Building a superpotential for the field of an exponential charge, one function at a time

In the continuum in three dimensions, H = −½∇² + V(r) in atomic units, with V(r) = −1/r + (1/r + 0.1)e^(−0.2r). Bound the lowest level E with ℓ = 2 and with ℓ = 4 by factorizing H. Errors are relative to the binding energy.

Bounds are rounded outwards (lower ones down, upper ones up). Errors come from the printed numbers, unless stated otherwise; those marked "under" are worst cases, rounded up.

For ℓ = 2 and any φ(r), let A = d/dr − 3/r + φ. On reduced radial functions H = ½A†A + L, where L = V + ½(φ′ + 6φ/r − φ²), so E ≥ inf L (Barta), as A†A ≥ 0. If the solution of Au = 0 has a finite norm and energy, it gives the upper bound ⟨L⟩. Maximizing inf L is a convex problem. Of 27 candidate terms, each step adds the one that does best and can be rounded and proved in interval arithmetic, with near ties going to the shorter formula. A few of the others, picked by rank, are compared with it, using unrounded and uncertified optima. The tables give each step's bounds, L at a few radii, and the time to round and prove the lower bound. Errors are measured from the middle of the node count's interval.

1. Alone, r/√(100 + r²) leaves an error of 3.1%. Using r/(400 + r²) instead would make it 1.4 times as large, and using r e^(−0.05r) instead would make it 1.5 times as large. With φ = 0.22r/√(100 + r²), L = −1/r + e^(−0.2r)/r + 0.1e^(−0.2r) + 0.77/√(100 + r²) − 0.0242r²/(100 + r²) − 0.11r²/(100 + r²)^(3/2) ≥ −0.0367, tightest at r ≈ 16. Here u = r³ exp(−0.22√(100 + r²)).
2. Adding r/√(400 + r²) removes 93% of the error. That gain would be 97% as large with r e^(−0.0004r²), under 1% with 1/√r and under 1% with a constant. With φ = 0.1063r/√(100 + r²) + 0.155r/√(400 + r²), L = −1/r + e^(−0.2r)/r + 0.1e^(−0.2r) + 0.37205/√(100 + r²) + 0.5425/√(400 + r²) − 0.005649845r²/(100 + r²) − 0.0164765r²/√(40000 + 500r² + r⁴) − 0.0120125r²/(400 + r²) − 0.05315r²/(100 + r²)^(3/2) − 0.0775r²/(400 + r²)^(3/2) ≥ −0.03567, tightest at r ≈ 0 and 17. Here u = r³ exp(−0.155√(400 + r²) − 0.1063√(100 + r²)).
3. Adding r e^(−0.1r) removes 92% of the error. That gain would be 37% as large with r e^(−0.0004r²), 27% with 1/√r and 19% with r/√(25 + r²). With φ = 0.048r/√(100 + r²) + 0.2147r/√(400 + r²) + 0.003495r e^(−0.1r), φ′ = 4.8/(100 + r²)^(3/2) + 85.88/(400 + r²)^(3/2) + 0.0003495(10 − r)e^(−0.1r) and L ≥ −0.0355982, tightest at r ≈ 8.9 and 17.
4. Adding r e^(−0.0004r²) removes 92% of the error. That gain would be 75% as large with r/(2500 + r²). With φ = 0.056r/√(100 + r²) + 0.205r/√(400 + r²) + 0.0029386r e^(−0.1r) + 0.00007785r e^(−0.0004r²), φ′ = 5.6/(100 + r²)^(3/2) + 82/(400 + r²)^(3/2) + 0.00029386(10 − r)e^(−0.1r) + 0.00000006228(1250 − r²)e^(−0.0004r²) and L ≥ −0.03559219, tightest at r ≈ 11, 20 and 37.

A validated node count gives −0.0355916837 < E < −0.0355916836.
step | lower | error | upper | error | L(6) | L(12) | L(17) | L(24) | L(40) | time
1 | −0.0367 | 3.1% | −0.035532 | 0.17% | −0.0292 | −0.0358 | −0.0366 | −0.0351 | −0.0316 | 20 ms
2 | −0.03567 | 0.22% | −0.03559127 | 0.0012% | −0.034900 | −0.035538 | −0.035666 | −0.035619 | −0.035628 | 60 ms
3 | −0.0355982 | 0.018% | −0.0355916749 | 0.000025% | −0.0355778 | −0.0355958 | −0.0355981 | −0.0355840 | −0.0355320 | 0.1 s
4 | −0.03559219 | 0.0014% | −0.03559168360 | under 3×10⁻⁷% | −0.0355798 | −0.03559216 | −0.03559197 | −0.03559175 | −0.03559157 | 0.2 s

Refitting without one term multiplies the final unrounded error by 46 (r/√(100 + r²)), 220 (r/√(400 + r²)), 100 (r e^(−0.1r)) and 13 (r e^(−0.0004r²)). At step 4 the dual optimum (uncertified), the lowest-energy distribution that these terms can't rule out, puts probabilities 0.39, 0.55 and 0.06 at r ≈ 12, 20 and 36. Its ⟨r⟩ ≈ 17.8 and ⟨V⟩ ≈ −0.0537 compare with the true 17.8 and −0.0537.

For ℓ = 4, L = V + ½(φ′ + 10φ/r − φ²).

1. Alone, r/√(100 + r²) leaves an error of 1.3%. Using a constant instead would make it 2.6 times as large, and using 1/(100 + r) instead would make it 5.6 times as large. With φ = 0.19r/√(100 + r²), L = −1/r + e^(−0.2r)/r + 0.1e^(−0.2r) + 1.045/√(100 + r²) − 0.01805r²/(100 + r²) − 0.095r²/(100 + r²)^(3/2) ≥ −0.01891, tightest at r ≈ 29. Here u = r⁵ exp(−0.19√(100 + r²)).
2. Adding r/(2500 + r²) removes 76% of the error. That gain would be 97% as large with r e^(−0.02r). With φ = 0.155r/√(100 + r²) + 3.5r/(2500 + r²), L = −1/r + e^(−0.2r)/r + 0.1e^(−0.2r) + 0.8525/√(100 + r²) − 0.0120125r²/(100 + r²) − 0.0775r²/(100 + r²)^(3/2) + 19.25/(2500 + r²) − 0.5425r²/((2500 + r²)√(100 + r²)) − 9.625r²/(2500 + r²)² ≥ −0.018729, tightest at r ≈ 23 and 46. Here u = r⁵ (2500 + r²)^(−1.75) exp(−0.155√(100 + r²)).
3. Adding r e^(−0.0025r²) removes 45% of the error. That gain would be 87% as large with r/(400 + r²). With φ = 0.093r/√(100 + r²) + 9.484r/(2500 + r²) + 0.0017r e^(−0.0025r²), φ′ = 9.3/(100 + r²)^(3/2) − 9.484(50 + r)(r − 50)/(2500 + r²)² + 0.0000085(200 − r²)e^(−0.0025r²) and L ≥ −0.018704, tightest at r ≈ 25 and 47.

A validated node count gives −0.018672958 < E < −0.018672957.
step | lower | error | upper | error | L(10) | L(22) | L(30) | L(40) | L(60) | time
1 | −0.01891 | 1.3% | −0.018657 | 0.085% | −0.01142 | −0.01864 | −0.01891 | −0.01877 | −0.01857 | 20 ms
2 | −0.018729 | 0.30% | −0.0186719 | 0.0057% | −0.01561 | −0.018719 | −0.018690 | −0.018713 | −0.018617 | 40 ms
3 | −0.018704 | 0.17% | −0.01867281 | 0.00079% | −0.018203 | −0.018692 | −0.018681 | −0.018675 | −0.018486 | 80 ms

At step 2 the dual optimum (uncertified), the lowest-energy distribution that these terms can't rule out, puts probabilities 0.625 and 0.375 at r ≈ 23.3 and 45.5. Its ⟨r⟩ ≈ 31.6 and ⟨V⟩ ≈ −0.0342 compare with the true 31.0 and −0.0340.

These factorizations alone put the excitation energy between 0.016887 and 0.016920.